Zero-point isotope shift between ¹⁰B²⁸Si⁺ and ¹¹B²⁸Si⁺

The ³Σ⁻ state of ¹⁰B²⁸Si⁺, not rotating and with electron spin ignored, is modelled in cm⁻¹ on the whole line by

H = −7.40709 d²/dx² + V, V = 17910y² + 1000y³ − 900y⁴ − 900y⁵, y = 1 − e⁻ˣ < 1.

Here x = 1.8(r − 1.931) for a bond length r in Å, and the reduced mass 7.37384 u gives the kinetic coefficient K = 7.40709. V was fitted to CCSD(T)/def2-TZVPP energies from 1.66 to 2.41 Å (rms error 2 cm⁻¹ about its unrounded minimum) and made to keep a single well outside that range; the rounded numbers define H.

For ¹¹B²⁸Si⁺ (reduced mass 7.90039 u) V is the same and K = 6.91342. With E(K) the lowest eigenvalue, bound Δ = E(7.40709) − E(6.91342), and the rms spread of r in ¹⁰B²⁸Si⁺. All claims are about this model, not about experiment.

Bounds, including derived ones and any figure marked "at least", are rounded outwards (lower ones down, upper ones up). Percentages of Δ come from the printed bounds, and ⟨V⟩ is the printed upper bound less the kinetic energy.

Sturm's theorem gives V ≥ 16945(y + 0.0011)² − 0.38, a Morse curve, so at each K used below

E(K) ≥ 1.0011√(16945K) − K/4 − 0.38.

This is 352.43 for ¹⁰B²⁸Si⁺ and 340.53 for ¹¹B²⁸Si⁺. The state exp(−px − be⁻ˣ) has kinetic energy Kp/2. For ¹⁰B²⁸Si⁺, p = 48.64 and b = 49.1 give 180.14043 and ⟨V⟩ ≈ 182.05266, so E ≤ 362.19309, with energy variance 6.454. For ¹¹B²⁸Si⁺, p = 50.34 and b = 50.8 give 174.01078 and ⟨V⟩ ≈ 175.97079, so E ≤ 349.98157, with energy variance 5.682. From V ≥ 17000(y + 0.003)² − 3, the next levels are at least 1048 and 1013. Temple's inequality subtracts 6.454/685.81 and 5.682/663.02, leaving the lower bounds 362.18367 and 349.97299.

Subtracting gives 2 ≤ Δ ≤ 22 with the Morse bound. But H is linear in K, so E(K) is concave, and the slope Δ/0.49367 lies between those of chords reaching a distance h further out on either side, to fictitious masses. Errors in E are then multiplied by 0.49367/h, while curvature costs more as h grows. With h = 3, the Morse formula gives E(10.40709) ≥ 417.41 and E(3.91342) ≥ 256.43, so

(417.41 − 362.19309)/3 ≤ Δ/0.49367 ≤ (349.98157 − 256.43)/3, or 9.0 ≤ Δ ≤ 15.4.

The table repeats this with three grades of bound on E, each also calculated at the fictitious masses. The last multiplies the trial state by a sextic in y (6 ms per mass), which gives [362.1903584, 362.1903586] and [349.9790268, 349.9790270] for the two real ones.

Δ from | Morse | Temple | Temple, 7 functions
subtraction | [2, 22] | [12.202, 12.221] | [12.2113314, 12.2113318]
h = 3 | [9.0, 15.4] | [10.9, 14.3] | [10.9, 14.3]
h = 1 | [6, 18] | [11.6, 13.0] | [11.6, 13.0]
h = 0.3 | [−5, 28] | [11.86, 12.59] | [11.88, 12.57]
h = 0.07 | [−58, 79] | [11.90, 12.52] | [11.97, 12.46]
h = 0.01 | [−471, 479] | [11.5, 12.9] | [11.99, 12.44]

With the Morse bound, chords at h = 3 narrow the width from 164% of Δ to 52%. With Temple's, subtraction (0.16% of Δ) beats the best chords (5.1%, at h = 0.07). With 7 functions, subtraction (3.3×10⁻⁶% of Δ) beats the best chords (3.7%, at h = 0.01). The table's best ends give 12.2113314 ≤ Δ ≤ 12.2113318 cm⁻¹. The harmonic rule √17910·(√7.40709 − √6.91342) = 12.3468 is too high by at least 0.13; less the Morse term 0.49367/4 it is 12.2234, too high by at least 0.012.

The slope dE/dK is ⟨−d²/dx²⟩. Chords to K = 7.40709 ± 0.007, with 11 functions, put it between 24.3061 and 24.3178, so Heisenberg's inequality gives Var x ≥ 1/(4·24.3178). In the other direction, the sum rule Σₙ(Eₙ − E₀)|x₀ₙ|² = 7.40709 gives Var x ≤ 7.40709/(E₁ − E₀). From V ≥ 17000(y + 0.003)² − 3, E₂ ≥ 1730, and Lehmann's method with 10 functions proves E₁ − E₀ ≥ 713.647. Dividing by the scale 1.8 Å⁻¹, the rms spread of r in ¹⁰B²⁸Si⁺ lies in [5.632, 5.660] pm. A grid solution has 5.647 pm, with 0.94% of the sum rule beyond n = 1 (both uncertified). The harmonic value 5.6021 pm is too low by at least 0.029 pm.

Gaps and ratios use the printed bounds unless stated. Intermediate decimals and uncertified values are each rounded from full precision.